A bound from hypervirial identities for a quadratic-plus-octic potential in three dimensions

(a) A particle in three dimensions has H = −∇² + V with V = 4r⁸ − r² (ħ²/2m = 1). E₀ is its lowest energy with angular momentum ℓ = 1. Bound E₀ from below using only the relations between the moments of an eigenstate.
(b) As in (a), with ℓ = 3.

Bounds are rounded outwards (lower ones down, upper ones up). Gaps and percentages come from the rounded numbers as printed.

(a) Writing ψ = rYf(r), with Y a spherical harmonic, makes f a radial function in 5 dimensions, with ∇²f = f″ + 4f′/r and weight r⁴.

In an eigenstate the commutator of H with rⁿ⁺¹ d/dr averages to zero. Eliminating f′² by the equation of motion leaves E⟨rⁿ⟩ = ⟨rⁿV + rⁿ⁺¹V′/(2n + 2)⟩ − (n(n − 3)(n + 3)/(4(n + 1)))⟨rⁿ⁻²⟩. A combination of these reads E⟨w⟩ = ⟨wU⟩, and if its weight w(r) is positive then E ≥ inf U.

Here
  n = 2: E⟨r²⟩ = ⟨28r¹⁰/3 − 4r⁴/3 + 5/6⟩
The weight w = r² gives wU = 28r¹⁰/3 − 4r⁴/3 + 5/6, and
  r²(U − 3/2) = 28r¹⁰/3 − 4r⁴/3 − 3r²/2 + 5/6 = (r² − 1/2)²(28r⁶/3 + 28r⁴/3 + 7r² + 10/3) + r²/12 ≥ 0
so E₀ ≥ 3/2 = 1.5.

Add
  n = 4: E⟨r⁴⟩ = ⟨36r¹²/5 − 6r⁶/5 − 7r²/5⟩
  n = 6: E⟨r⁶⟩ = ⟨44r¹⁴/7 − 8r⁸/7 − 81r⁴/14⟩
The weight w = r⁶ − 9r⁴/4 + 4r²/3 = r²(r² − 9/8)² + 13r²/192 gives wU = 44r¹⁴/7 − 81r¹²/5 + 112r¹⁰/9 − 8r⁸/7 + 27r⁶/10 − 953r⁴/126 + 63r²/20 + 10/9, and
  r²(12r⁴ − 27r² + 16)(U − 5) = 528r¹⁴/7 − 972r¹²/5 + 448r¹⁰/3 − 96r⁸/7 − 138r⁶/5 + 929r⁴/21 − 211r²/5 + 40/3 = (r² − 2/3)²[(r² − 1)²(528r⁶/7 + 1996r⁴/35 + 88r²/3 + 5428/315) + 227r²/1260 + 4022/315] + 8591r⁶/3780 + 2006r⁴/2835 ≥ 0
so E₀ ≥ 5.

Upper bound. The mean energy of any trial state is at least E₀. The state f = e^(−ar²/2) has ⟨rⁿ⁺²⟩/⟨rⁿ⟩ = (n + 5)/(2a), and kinetic energy 5a/2. So ⟨H⟩ = 5a/2 + 3465/(4a⁴) − 5/(2a), which has a minimum near a = 4.20, and a = 4 gives E₀ ≤ 10 + 3465/1024 − 5/8 = 13065/1024 < 12.76.

A more flexible state does better. Take f = (1 + 4r²)φ with φ = e^(−3r²), so that f′/φ = 2r − 24r³. Averaging over the normalized φ², ⟨rⁿ⁺²⟩/⟨rⁿ⟩ = (n + 5)/12, so ⟨r²⟩ = 5/12, ⟨r⁴⟩ = 35/144, ⟨r⁶⟩ = 35/192, ⟨r⁸⟩ = 385/2304, ⟨r¹⁰⟩ = 5005/27648 and ⟨r¹²⟩ = 25025/110592. Then
  norm = ⟨16r⁴ + 8r² + 1⟩ = 35/9 + 10/3 + 1 = 74/9
  kinetic = ⟨576r⁶ − 96r⁴ + 4r²⟩ = 105 − 70/3 + 5/3 = 250/3
  potential = ⟨64r¹² + 32r¹⁰ + 4r⁸ − 16r⁶ − 8r⁴ − r²⟩ = 25025/1728 + 5005/864 + 385/576 − 35/12 − 35/18 − 5/12 = 13535/864
and E₀ ≤ (250/3 + 13535/864)/(74/9) = 85535/7104 < 12.05.

So 5.00 ≤ E₀ ≤ 12.05, a gap of 58% of the height above the bottom of the well (12.1). Numerically (uncertified) E₀ ≈ 11.821. On the same scale the lower bounds 1.50 and 5.00 miss it by 85% and 56%, and the upper bounds 12.76 and 12.05 by 7.8% and 1.9%.

(b) Writing ψ = r³Yf(r), with Y a spherical harmonic, makes f a radial function in 9 dimensions, with ∇²f = f″ + 8f′/r and weight r⁸.

Eliminating f′² by the equation of motion leaves E⟨rⁿ⟩ = ⟨rⁿV + rⁿ⁺¹V′/(2n + 2)⟩ − (n(n − 7)(n + 7)/(4(n + 1)))⟨rⁿ⁻²⟩.

Here
  n = 2: E⟨r²⟩ = ⟨28r¹⁰/3 − 4r⁴/3 + 15/2⟩
The weight w = r² gives wU = 28r¹⁰/3 − 4r⁴/3 + 15/2, and
  r²(U − 23/2) = 28r¹⁰/3 − 4r⁴/3 − 23r²/2 + 15/2 = (r² − 3/4)²(28r⁶/3 + 14r⁴ + 136r²/9 + 40/3) + 23r⁶/36 + r⁴/8 ≥ 0
so E₀ ≥ 23/2 = 11.5.

Upper bound. The state f = e^(−ar²/2) has ⟨rⁿ⁺²⟩/⟨rⁿ⟩ = (n + 9)/(2a), and kinetic energy 9a/2. So ⟨H⟩ = 9a/2 + 19305/(4a⁴) − 9/(2a), which has a minimum near a = 5.29, and a = 5 gives E₀ ≤ 45/2 + 3861/500 − 9/10 = 14661/500 < 29.4.

So 11.5 ≤ E₀ ≤ 29.4, a gap of 64% of the height above the bottom of the well (28.1). Numerically (uncertified) E₀ ≈ 27.81. On the same scale the lower bound misses it by 58%, and the upper by 5.7%.